Handy–Bessis bounds for the potential 1/r − 6r³ + r⁶ (two dimensions, ℓ = 0)

A particle in two dimensions has H = p² + V(r), with V = 1/r − 6r³ + r⁶ and ħ = 2m = 1. Its angular momentum is ℓ = 0. Bound the lowest level of this sector, E₀.

Bounds, including derived ones, are rounded outwards (lower ones down, upper ones up). Widths and widening factors come from the printed numbers.

The reduced radial function u obeys −u″ + Uu = Eu, with U = −0.25r⁻² + r⁻¹ − 6r³ + r⁶, and vanishes at the origin like √r. The lowest state has no node, so μₜ = ∫rᵗ Gu dr, with G = √r, are the moments of a positive measure. For a test function Gh, (H − E)Gh = GR with
  R = −h″ − r⁻¹h′ + (r⁶ − 6r³ + r⁻¹ − E)h.
At E = E₀, ∫GRu dr = 0. Taking h = rᵗ gives
  μₜ₊₆ − 6μₜ₊₃ − Eμₜ + μₜ₋₁ − t²μₜ₋₂ = 0
With μ₀ = 1, in terms of E, μ₁, μ₋₁, μ₂, μ₃, μ₄ and μ₅,
  μ₆ = E − μ₋₁ + 6μ₃
  μ₇ = −1 + Eμ₁ + μ₋₁ + 6μ₄
  μ₈ = 4 − μ₁ + Eμ₂ + 6μ₅
  μ₉ = 6E + 9μ₁ − 6μ₋₁ − μ₂ + 36μ₃ + Eμ₃

Their Hankel matrix must be positive, also when weighted by r⁻¹. For instance,
  μ₄μ₆ − μ₅² = Eμ₄ + 6μ₃μ₄ − μ₄μ₋₁ − μ₅² ≥ 0
  μ₅μ₇ − μ₆² = −E² − 12Eμ₃ − μ₅ + 2Eμ₋₁ + Eμ₁μ₅ − 36μ₃² + 12μ₃μ₋₁ + 6μ₄μ₅ + μ₅μ₋₁ − μ₋₁² ≥ 0
Where that fails, some h has R > 0, which the integral above forbids at E₀. At E = −5,
  h = r⁴ − 5r³ + 8r² − 4.7r + 1.64
  h′ = 4r³ − 15r² + 16r − 4.7
  h″ = 12r² − 30r + 16
  R = r¹⁰ − 5r⁹ + 8r⁸ − 10.7r⁷ + 31.64r⁶ − 48r⁵ + 33.2r⁴ − 33.84r³ + 19r² + 29.5r − 28.5 + 6.34r⁻¹
R is positive for r > 0, with minimum 0.13 at r ≈ 1.47. As h > 0 too, the local energy E + R/h exceeds E, and E₀ > −5 (Barta).
At E = −1,
  h = r⁶ − 8r⁵ + 24r⁴ − 34r³ + 25.3r² − 11.7r + 2.2
  h′ = 6r⁵ − 40r⁴ + 96r³ − 102r² + 50.6r − 11.7
  h″ = 30r⁴ − 160r³ + 288r² − 204r + 50.6
  R = r¹² − 8r¹¹ + 24r¹⁰ − 40r⁹ + 73.3r⁸ − 155.7r⁷ + 207.2r⁶ − 158.8r⁵ + 50.2r⁴ + 176.8r³ − 392.7r² + 319.6r − 110.7 + 13.9r⁻¹
R is positive for r > 0, with minimum 0.083 at r ≈ 0.972. Here h changes sign at r ≈ 0.373 and 2.00. Kept only where h < 0, so that hR < 0, the test function is a trial state of energy below E, so E₀ < −1.
The table has the best bounds found as more moments are used, each with an exactly checked h. Diagonalization guides the search for E. The interval's width is relative to the first excitation energy in this sector, E₁ − E₀ ≈ 8.41.

moments up to | matrix size | E₀ | width | seconds
r⁶ | 4 | ≥ −8.4 | — | 0.02
r⁸ | 5 | ≥ −8.1 | — | 0.03
r¹⁰ | 6 | [−4.7, 3.9] | 1.0 | 0.03
r¹² | 7 | [−4.2, −1.4] | 0.33 | 0.04
r¹⁴ | 8 | [−3.5, −2.2] | 0.15 | 0.05
r¹⁶ | 9 | [−3.02, −2.61] | 0.049 | 0.06
r²⁰ | 11 | [−2.879, −2.839] | 0.0048 | 0.1
r²⁴ | 13 | [−2.8705, −2.8674] | 3.7×10⁻⁴ | 0.2
r²⁸ | 15 | [−2.86971, −2.86950] | 2.5×10⁻⁵ | 0.2
r³² | 17 | [−2.869611, −2.8695956] | 1.8×10⁻⁶ | 0.3
r⁴⁰ | 21 | [−2.86960030, −2.86960024] | 7.1×10⁻⁹ | 0.8

With moments up to r¹⁶: leaving out the matrix weighted by r⁻¹ widens the interval to [−4.0, 1.5], by a factor of 13. Any positive factor may multiply both the measure and the test function, which changes the recursion. With moments up to r¹⁶, and factors scaled to the diagonalized state's size:

factor | E₀ | width
exp(−0.3r) | [−2.99, −2.55] | 0.052
exp(−r) | [−3.02, −2.50] | 0.062
exp(−2r) | [−3.28, −2.66] | 0.074
exp(−0.1r²) | [−2.97, −2.59] | 0.045
exp(−0.3r²) | [−2.96, −2.63] | 0.039
exp(−0.8r²) | [−3.06, −2.81] | 0.030

With the factor exp(−0.8r²),
  R = −h″ + (3.2r − r⁻¹)h′ + (r⁶ − 6r³ − 2.56r² + 3.2 + r⁻¹ − E)h
  μₜ₊₆ − 6μₜ₊₃ − 2.56μₜ₊₂ + [3.2(t + 1) − E]μₜ + μₜ₋₁ − t²μₜ₋₂ = 0
At E = −4.5,
  h = r⁶ − 7r⁵ + 17r⁴ − 18r³ + 11r² − 3.5r + 1
  h′ = 6r⁵ − 35r⁴ + 68r³ − 54r² + 22r − 3.5
  h″ = 30r⁴ − 140r³ + 204r² − 108r + 22
  R = r¹² − 7r¹¹ + 17r¹⁰ − 24r⁹ + 50.44r⁸ − 87.58r⁷ + 92.38r⁶ − 184.82r⁵ + 298.34r⁴ − 116.44r³ − 137.46r² + 134.85r − 39.8 + 4.5r⁻¹
R is positive for r > 0, with minimum 0.11 at r ≈ 0.771. Also h > 0, so E₀ > −4.5.
At E = −1,
  h = r⁶ + 30r⁵ − 80r⁴ + 40r³ − 25r + 3
  h′ = 6r⁵ + 150r⁴ − 320r³ + 120r² − 25
  h″ = 30r⁴ + 600r³ − 960r² + 240r
  R = r¹² + 30r¹¹ − 80r¹⁰ + 34r⁹ − 182.56r⁸ + 378.2r⁷ − 8.8r⁶ + 504.6r⁵ − 1216r⁴ − 232r³ + 1312.32r² − 545r − 12.4 + 28r⁻¹
R is positive for r > 0, with minimum 9.1 at r ≈ 0.416. Here h changes sign at r ≈ 0.122 and 1.96, so E₀ < −1.

moments up to | E₀ with this factor | width | seconds
r⁶ | ≥ −10.9 | — | 0.02
r⁸ | [−5.7, 5.3] | 1.3 | 0.03
r¹⁰ | [−5.5, −0.5] | 0.59 | 0.04
r¹² | [−4.0, −1.6] | 0.29 | 0.04
r¹⁴ | [−3.08, −2.2] | 0.10 | 0.05
r¹⁶ | [−3.06, −2.81] | 0.030 | 0.07
r²⁰ | [−2.878, −2.858] | 0.0024 | 0.1
r²⁴ | [−2.86987, −2.8684] | 1.7×10⁻⁴ | 0.2
r²⁸ | [−2.869635, −2.869555] | 9.5×10⁻⁶ | 0.2
r³² | [−2.8696041, −2.8695989] | 6.2×10⁻⁷ | 0.3
r⁴⁰ | [−2.86960027, −2.86960024] | 3.6×10⁻⁹ | 0.8

Let E* be the lowest level for ℓ = 1. With test functions r^(3/2) exp(−0.8r²) h,
  R = −h″ + (3.2r − 3r⁻¹)h′ + (r⁶ − 6r³ − 2.56r² + 6.4 + r⁻¹ − E)h
  μₜ₊₆ − 6μₜ₊₃ − 2.56μₜ₊₂ + [3.2(t + 2) − E]μₜ + μₜ₋₁ − t(t + 2)μₜ₋₂ = 0
  μ₆ = −6.4 + E − μ₋₁ + 2.56μ₂ + 6μ₃
  μ₇ = −1 − 9.6μ₁ + Eμ₁ + 3μ₋₁ + 2.56μ₃ + 6μ₄
  μ₈ = 8 − μ₁ − 12.8μ₂ + Eμ₂ + 2.56μ₄ + 6μ₅
At E = −2.5,
  h = r⁶ − 6.6r⁵ + 16.6r⁴ − 21r³ + 15.16r² − 5.73r + 1.18
  h′ = 6r⁵ − 33r⁴ + 66.4r³ − 63r² + 30.32r − 5.73
  h″ = 30r⁴ − 132r³ + 199.2r² − 126r + 30.32
  R = r¹² − 6.6r¹¹ + 16.6r¹⁰ − 27r⁹ + 52.2r⁸ − 88.434r⁷ + 112.784r⁶ − 200.54r⁵ + 301.1904r⁴ − 133.3112r³ − 190.4728r² + 260.827r − 116.508 + 18.37r⁻¹
R is positive for r > 0, with minimum 0.022 at r ≈ 0.878. Also h > 0, so E* > −2.5.
At E = 0,
  h = r⁴ − 3r³ + 2.8r² − 1.6r + 0.1
  h′ = 4r³ − 9r² + 5.6r − 1.6
  h″ = 12r² − 18r + 5.6
  R = r¹⁰ − 3r⁹ + 2.8r⁸ − 7.6r⁷ + 15.54r⁶ − 9.12r⁵ + 21.632r⁴ − 43.504r³ + 8.584r² + 32.44r − 23.36 + 4.9r⁻¹
R is positive for r > 0, with minimum 0.30 at r ≈ 0.971. Here h changes sign at r ≈ 0.0706 and 1.98, so E* < 0.
Moments up to r⁴⁰ put E* in [−2.00063635, −2.00063633], and E* − E₀ in [0.86896389, 0.86896394].